Temple's inequality by Wick ordering in two dimensions

(a) A particle in two dimensions has H = −∇² + V with V = x⁴/5 + x²y²/5 − x²y/4 + x² + y² (ħ²/2m = 1). E₀ is its lowest energy. Enclose E₀ from the mean and variance of H in a Gaussian.
(b) As in (a), with V = x⁴ + x²y²/5 − x²y/4 + x² + y².
(c) As in (a), with V = 2x⁴ + x²y²/5 − x²y/4 + x² + y².

Bounds are rounded outwards (lower ones down, upper ones up), and energy variances are rounded up. Gaps and percentages come from the rounded numbers as printed.

(a) The ground state is unchanged by every reversal of coordinates that keeps V; let E₁ be the next such level. With V₀ = x² + y²,
  V − V₀ = (1/5)(x² − 5/6)² + (1/5)(xy − 5x/8)² + 49x²/192 − 5/36
V₀'s first such excited state is the one that grows as y times its Gaussian, at 1 + 1 + 2 = 4, so E₁ ≥ 4 − 5/36 > 19/5 = ρ. If E₁ ≥ ρ, then (H − E₀)(H − ρ) ≥ 0, so a state of mean energy η < ρ and variance σ² gives Temple's bounds η − σ²/(ρ − η) ≤ E₀ ≤ η.

If a Gaussian φ² gives x the variance α, the Wick powers :x²: = x² − α, :x³: = x³ − 3αx and :x⁴: = x⁴ − 6αx² + 3α² are orthogonal, with ⟨(:xⁿ:)²⟩ = n!αⁿ. Mixed powers are their products. In them, the constant term of Hφ/φ is η and the rest gives σ².

Take φ = e^(−3x²/4 − y²/2), with variances (1/3, 1/2). Then
  Hφ/φ = x⁴/5 + x²y²/5 − x²y/4 − 5x²/4 + 5/2
    = (1/5):x⁴: + (1/5):x²y²: − (1/4):x²y: − (3/4):x²: + (1/15):y²: − (1/12):y: + 131/60
  σ² = (1/5)²(8/27) + (1/5)²(1/9) + (1/4)²(1/9) + (3/4)²(2/9) + (1/15)²(1/2) + (1/12)²(1/2) ≤ 0.154
with 81% of that from :x²:. So η = 131/60 and E₀ ≥ 131/60 − 0.154/(19/5 − 131/60) = 60763/29100 > 2.088.

Take φ = e^(−5x²/8 − y²/2), with variances (2/5, 1/2). Then
  Hφ/φ = x⁴/5 + x²y²/5 − x²y/4 − 9x²/16 + 9/4
    = (1/5):x⁴: + (1/5):x²y²: − (1/4):x²y: + (7/400):x²: + (2/25):y²: − (1/10):y: + 2161/1000
  σ² = (1/5)²(384/625) + (1/5)²(4/25) + (1/4)²(4/25) + (7/400)²(8/25) + (2/25)²(1/2) + (1/10)²(1/2) ≤ 0.0493
with 50% of that from :x⁴:. So η = 2161/1000 and E₀ ≥ 2161/1000 − 0.0493/(19/5 − 2161/1000) > 2.130.

So 2.130 ≤ E₀ ≤ 2.161, a gap of 1.4% of the zero-point energy. Numerically (uncertified) E₀ ≈ 2.1543. On the same scale the lower bounds 2.088 and 2.130 miss it by 3.1% and 1.1%, and the upper bounds 2.184 and 2.161 by 1.4% and 0.31%.

(b) With V₀ = x² + y²,
  V − V₀ = (x² − 1/4)² + (1/5)(xy − 5x/8)² + 27x²/64 − 1/16
V₀'s first such excited state is the one that grows as y times its Gaussian, at 1 + 1 + 2 = 4, so E₁ ≥ 4 − 1/16 > 39/10 = ρ.

Take φ = e^(−x² − y²/2), with variances (1/4, 1/2). Then
  Hφ/φ = x⁴ + x²y²/5 − x²y/4 − 3x² + 3
    = :x⁴: + (1/5):x²y²: − (1/4):x²y: − (7/5):x²: + (1/20):y²: − (1/16):y: + 197/80
  σ² = (3/32) + (1/5)²(1/16) + (1/4)²(1/16) + (7/5)²(1/8) + (1/20)²(1/2) + (1/16)²(1/2) ≤ 0.349
with 70% of that from :x²:. So η = 197/80 and E₀ ≥ 197/80 − 0.349/(39/10 − 197/80) > 2.219.

Take φ = e^(−5x²/6 − y²/2), with variances (3/10, 1/2). Then
  Hφ/φ = x⁴ + x²y²/5 − x²y/4 − 16x²/9 + 8/3
    = :x⁴: + (1/5):x²y²: − (1/4):x²y: + (11/90):x²: + (3/50):y²: − (3/40):y: + 73/30
  σ² = (243/1250) + (1/5)²(9/100) + (1/4)²(9/100) + (11/90)²(9/50) + (3/50)²(1/2) + (3/40)²(1/2) ≤ 0.211
with 92% of that from :x⁴:. So η = 73/30 and E₀ ≥ 73/30 − 0.211/(39/10 − 73/30) = 30221/13200 > 2.289.

So 2.289 ≤ E₀ ≤ 2.434, a gap of 6.0% of the zero-point energy. Numerically (uncertified) E₀ ≈ 2.4202. On the same scale the lower bounds 2.219 and 2.289 miss it by 8.3% and 5.4%, and the upper bounds 2.463 and 2.434 by 1.8% and 0.57%.

(c) With V₀ = 9x²/4 + y²,
  V − V₀ = 2(x² − 19/48)² + (1/5)(xy − 5x/8)² + 49x²/192 − 361/1152
V₀'s first such excited state is the one that grows as y times its Gaussian, at 3/2 + 1 + 2 = 9/2, so E₁ ≥ 9/2 − 361/1152 > 41/10 = ρ.

Take φ = e^(−x² − y²/2), with variances (1/4, 1/2). Then
  Hφ/φ = 2x⁴ + x²y²/5 − x²y/4 − 3x² + 3
    = 2:x⁴: + (1/5):x²y²: − (1/4):x²y: + (1/10):x²: + (1/20):y²: − (1/16):y: + 53/20
  σ² = 2²(3/32) + (1/5)²(1/16) + (1/4)²(1/16) + (1/10)²(1/8) + (1/20)²(1/2) + (1/16)²(1/2) ≤ 0.386
with 97% of that from :x⁴:. So η = 53/20 and E₀ ≥ 53/20 − 0.386/(41/10 − 53/20) = 6913/2900 > 2.383.

So 2.383 ≤ E₀ ≤ 2.650, a gap of 10% of the zero-point energy. Numerically (uncertified) E₀ ≈ 2.6314. On the same scale the lower bound misses it by 9.4%, and the upper by 0.71%.